10 particles with the Coulomb repulsion 1/r in a periodic 3D cell

10 identical classical particles lie in a periodic cell of volume 10, which is a cube. They and their images interact by v(r) = 1/r, in a uniform neutralizing background. Enclose e₀, the least value of the energy per particle e.

Bounds, including those on the frustration, are rounded outwards (lower ones down, upper ones up). Gaps come from the printed bounds.

The edges are 2.154, 2.154, 2.154, and the wave exp(2πik·x) with indices (n₁ n₂ n₃) has k² = q/4.642, where q = n₁² + n₂² + n₃². Take Ewald's split v = s + w with s = erfc(√π r)/r, and let a hat denote the Fourier transform. Then e = b + ½ Σ s(r) + ½ Σ m ŵ(k). The first sum is over a particle's partners and images, averaged over particles, and the second over k ≠ 0, with m = |Σ exp(2πik·x)|²/100. The constant is b = [−ŝ(0) − w(0)]/2 = −1.5. Both sums are nonnegative, and a particle's own images give 9.26×10⁻⁸, so e₀ ≥ −1.5000.

A Bravais lattice fits if its reciprocal basis has integer indices with determinant ±10. The best found are:
basis | q | first three r (partners) | ½ Σ s | ½ Σ m ŵ | e, at most
(1 0 2) (2 −1 0) (1 2 0) | 5, 5, 5 | 0.987 (2), 1.055 (2), 1.077 (2) | 0.03253 | 0.03590 | −1.4315
(0 2 0) (1 −1 −2) (2 −1 1) | 4, 6, 6 | 0.963 (4), 1.275 (8), 1.363 (4) | 0.03799 | 0.04202 | −1.4199
(0 2 0) (1 0 2) (2 −1 −1) | 4, 5, 6 | 0.963 (4), 1.18 (4), 1.363 (4) | 0.03920 | 0.04422 | −1.4165
(0 2 0) (1 0 2) (2 0 −1) | 4, 5, 5 | 0.963 (4), 1.077 (2), 1.363 (4) | 0.0409 | 0.0465 | −1.4126
The best of 304 numerical descents is lower by 0.0023. Its fractional coordinates are about (0 0 0), (0.01 0.34 0.4), (0.22 0.45 0.98), (0.22 0.8 0.37), (0.4 0.84 0.79), (0.43 0.3 0.57), (0.56 0.15 0.13), (0.67 0.65 0.24), (0.8 0.5 0.8), (0.82 0.95 0.58). A particle's nearest partners average 0.8 at 0.99, 0.4 at 1.00, 3.2 at 1.03–1.04, 0.8 at 1.09, 1.2 at 1.13 and 0.8 at 1.17, and its verified energy gives e₀ ≤ −1.4338.

Following Delsarte and Yudin, move a function g(x) = Σ g_k cos(2πk·x)/10 from the first sum to the second. Both stay nonnegative if g lies below s summed over images and g_k ≥ −ŵ(k), and the bound rises by [g₀ − g(0)]/2. Linear programs find g, and Taylor bounds on boxes prove the inequality. Gaps are relative to the 0.0662 between b and the upper bound. Unused waves have g_k = 0, so their ½ Σ m ŵ is dropped, which is listed for the best trial on the same scale. The relaxed (dual) optimum can give an unused wave an impossible m ≤ −0.002, and the first with k² < 5.5 is named.
q up to | waves | lower bound | gap | dropped | violated | seconds
1 | 6 | −1.4888 | 83% | 53% | m(1 1 0) = −0.20 | 0.2
3 | 26 | −1.4745 | 61% | 52% | m(2 0 0) = −0.23 | 0.2
5 | 56 | −1.4588 | 38% | 18% | m(3 1 0) = −0.037 | 0.3
11 | 170 | −1.4416 | 12% | under 0.1% | m(2 2 2) = −0.41 | 0.3
17 | 304 | −1.4399 | 9.2% | under 0.1% | – | 0.5
22 | 460 | −1.4399 | 9.2% | under 0.1% | – | 0.3
So −1.4399 ≤ e₀ ≤ −1.4338.

Some waves of the best certificate, with m averaged over those related by symmetry (uncertified; 0 means zero within the solvers' tolerance):
indices | number | q | k | ŵ | ŵ + g_k | m, relaxed | m, trial
(1 0 0) | 6 | 1 | 0.464 | 0.751 | 0.774 | 0 | 2×10⁻⁵
(1 1 0) | 12 | 2 | 0.656 | 0.191 | 0.185 | 0 | 0.00043
(1 1 1) | 8 | 3 | 0.804 | 0.0646 | 0.0490 | 0 | 0.0001
(2 0 0) | 6 | 4 | 0.928 | 0.0246 | 0.00815 | 0 | 0.019
(2 1 0) | 24 | 5 | 1.038 | 0.0100 | 0 | 0.14 | 0.17
(2 1 1) | 24 | 6 | 1.137 | 0.00424 | 0 | 0.27 | 0.22
(2 2 0) | 12 | 8 | 1.313 | 0.000822 | 0 | 0.19 | 0.076
(2 2 1) | 24 | 9 | 1.392 | 0.000371 | 0.00037 | 0 | 0.037
(3 0 0) | 6 | 9 | 1.392 | 0.000371 | 0 | 0.022 | 0.00091
(3 2 0) | 24 | 13 | 1.674 | 1.72×10⁻⁵ | 0.00094 | 0 | 0.062
Over all waves, and from unrounded values, the trial's ½ Σ (ŵ + g_k) m is 31% of the gap, with 12% from (3 2 0), and its pairs' s − g is the rest.

The infinite bcc crystal has e = −1.4442. This cell provably frustrates it, by between 0.0043 and 0.011 per particle.